Replacing the long-range repulsion in a C₁₁H₁₁ non-Kekulé triradical with one square by a short-range lower bound

The molecule is C₁₁H₁₁, with the SMILES [CH2]C(=C)C=C1C=CC1=C([CH2])[CH2]. Its 11 carbons, numbered in that order, have one π orbital each, and the 11 bonds are 1–2–3, 4–5–…–10, 2–4, 5–8 and 9–11. The Hamiltonian is H = −t Σ hᵢⱼ + U Σ nᵢ↑nᵢ↓ + Σ Vᵢⱼ(nᵢ − 1)(nⱼ − 1), where hᵢⱼ = Σσ (c†ᵢσ cⱼσ + h.c.) hops along a bond. Here t = 2.4 eV and U = 8 eV. The geometry is idealized as flat, with bonds of 1.4 Å, regular rings, radial bonds from the rings and 120° angles in the chains; 1–2–4–5, 2–4–5–8 and 5–8–9–10 are trans. The last sum has each pair of atoms once. At r Å apart, Vᵢⱼ is the screened form U/(2√(1 + 0.6117r²)) rounded to 0.01 eV, which at the shortest distances gives 2.70 eV at 1.40 Å, 2.17 eV at 1.98 Å and 1.87 eV at 2.42 Å.

E₀ is the lowest energy of this finite Pariser–Parr–Pople model with 11 π electrons. How much of the repulsion can a short-range model keep, while staying below it as an operator?

Bounds are rounded outwards (lower ones down, upper ones up), and the uniform repulsion W is rounded down. Errors come from the printed numbers.

Up to one-body terms the repulsion is ½Σᵢⱼ Vᵢⱼnᵢnⱼ, with Vᵢᵢ = U. Some of its rows are:
atom 1: 8.00, 2.70, 1.87, 1.87, 1.31, 1.09, 0.89, 0.99, 0.87, 0.70, 0.92
atom 2: 2.70, 8.00, 2.70, 2.70, 1.87, 1.53, 1.15, 1.28, 1.04, 0.82, 1.05
atom 3: 1.87, 2.70, 8.00, 1.87, 1.66, 1.67, 1.18, 1.17, 0.93, 0.76, 0.88
atom 4: 1.87, 2.70, 1.87, 8.00, 2.70, 1.77, 1.42, 1.77, 1.42, 1.04, 1.44
atom 5: 1.31, 1.87, 1.66, 2.70, 8.00, 2.70, 2.17, 2.70, 1.77, 1.28, 1.53
atom 6: 1.09, 1.53, 1.67, 1.77, 2.70, 8.00, 2.70, 2.17, 1.42, 1.15, 1.15

Put xᵢ = nᵢ − 1, so that Σxᵢ = 0; all eigenvalues below are on such neutral vectors. If V − W is positive semidefinite on them, dropping ½x·(V − W)x can only lower the energy. This is Onsager's argument, and it leaves the repulsion W and a one-body potential. The simpler model's ground state, tried in the full H, also gives an upper bound. A uniform on-site W can be as large as V's least eigenvalue, 4.587 eV, whose charge pattern is (0.02, −0.16, 0.04, 0.26, −0.51, 0.28, −0.31, 0.54, −0.39, 0.12, 0.10). With W = 4.58 eV, the dropped term's mean in H's numerical ground state is spread over V's eigenvectors as follows.

eigenvalue v | ⟨x²⟩ along it | ½(v − 4.58)⟨x²⟩
4.587 | 0.5085 | 0.002
4.767 | 0.5000 | 0.047
4.932 | 0.4454 | 0.078
5.293 | 0.4073 | 0.145
5.625 | 0.2913 | 0.152
5.987 | 0.2049 | 0.144
6.116 | 0.2213 | 0.170
6.655 | 0.1944 | 0.202
8.577 | 0.0951 | 0.190
10.959 | 0.0444 | 0.142

A small semidefinite program then chooses, for each of three ranges, a W that is positive semidefinite on neutral vectors and makes that mean nearly least, and V − W ⪰ 0 is checked exactly after rounding. The table has each entry where some W isn't 0.

atom or pair | V | W on-site | W up to one bond | W up to two bonds
1 | 8.00 | 6.09 | 5.78 | 7.18
2 | 8.00 | 4.06 | 5.62 | 6.49
3 | 8.00 | 5.90 | 5.84 | 6.16
4 | 8.00 | 5.18 | 5.64 | 6.02
5 | 8.00 | 4.31 | 5.03 | 5.94
6 | 8.00 | 4.74 | 5.48 | 6.06
7 | 8.00 | 4.83 | 5.68 | 6.32
8 | 8.00 | 4.52 | 5.36 | 6.23
9 | 8.00 | 4.11 | 5.58 | 6.23
10 | 8.00 | 5.78 | 5.86 | 6.31
11 | 8.00 | 5.79 | 5.94 | 6.50
1–2 | 2.70 | 0 | 0.57 | 1.61
2–3 | 2.70 | 0 | 0.59 | 1.12
2–4 | 2.70 | 0 | 0.51 | 1.06
4–5 | 2.70 | 0 | 0.39 | 0.71
5–6 | 2.70 | 0 | 0.26 | 0.82
5–8 | 2.70 | 0 | 0.23 | 0.92
6–7 | 2.70 | 0 | 0.56 | 1.11
7–8 | 2.70 | 0 | 0.38 | 1.07
8–9 | 2.70 | 0 | 0.49 | 1.00
9–10 | 2.70 | 0 | 0.53 | 1.09
9–11 | 2.70 | 0 | 0.60 | 1.21
1–3 | 1.87 | 0 | 0 | 0.74
1–4 | 1.87 | 0 | 0 | 0.60
2–5 | 1.87 | 0 | 0 | 0.20
3–4 | 1.87 | 0 | 0 | 0.25
4–8 | 1.77 | 0 | 0 | 0.14
5–7 | 2.17 | 0 | 0 | 0.55
5–9 | 1.77 | 0 | 0 | 0.16
6–8 | 2.17 | 0 | 0 | 0.56
7–9 | 1.77 | 0 | 0 | 0.13
8–10 | 1.87 | 0 | 0 | 0.40
8–11 | 1.87 | 0 | 0 | 0.40
10–11 | 1.87 | 0 | 0 | 0.60

Each interacting model's energy is certified by Barta's inequality in Lieb's cone of spin-reflection-positive states, in about 0.7 s. The best determinant found, with Sᶻ = 3/2, gives −17.443 eV, which is 1.278 eV above the last row's upper bound. Errors are measured from that bound, as shares of this correlation energy.

W | largest eigenvalue of V − W | dropped term's mean in H's state | Σ⟨nᵢ↑nᵢ↓⟩ in the simpler model | E₀ ≥ | E₀ ≤ | lower bound's error
none (Hartree) | 10.96 | 7.942 | degenerate | −29.193 | – | 819%
uniform on-site | 6.38 | 1.272 | 1.61 | −20.096 | −18.608 | 108%
on-site | 5.97 | 0.877 | 1.55 | −19.662 | −18.651 | 74%
up to one bond | 4.35 | 0.418 | 1.51 | −19.159 | −18.702 | 34%
up to two bonds | 2.15 | 0.198 | 1.48 | −18.924 | −18.717 | 16%
all of V | 0.00 | 0.000 | 1.46 | −18.722 | −18.721 | –

Cutting V off in the fluctuations x, while keeping the one-body potential, isn't safe. Taking U alone or U and the bonds' Vᵢⱼ as W leaves least eigenvalues of −3.41 and −3.92 eV in V − W, and gives energies of about −15.449 and −18.449 eV, both above E₀.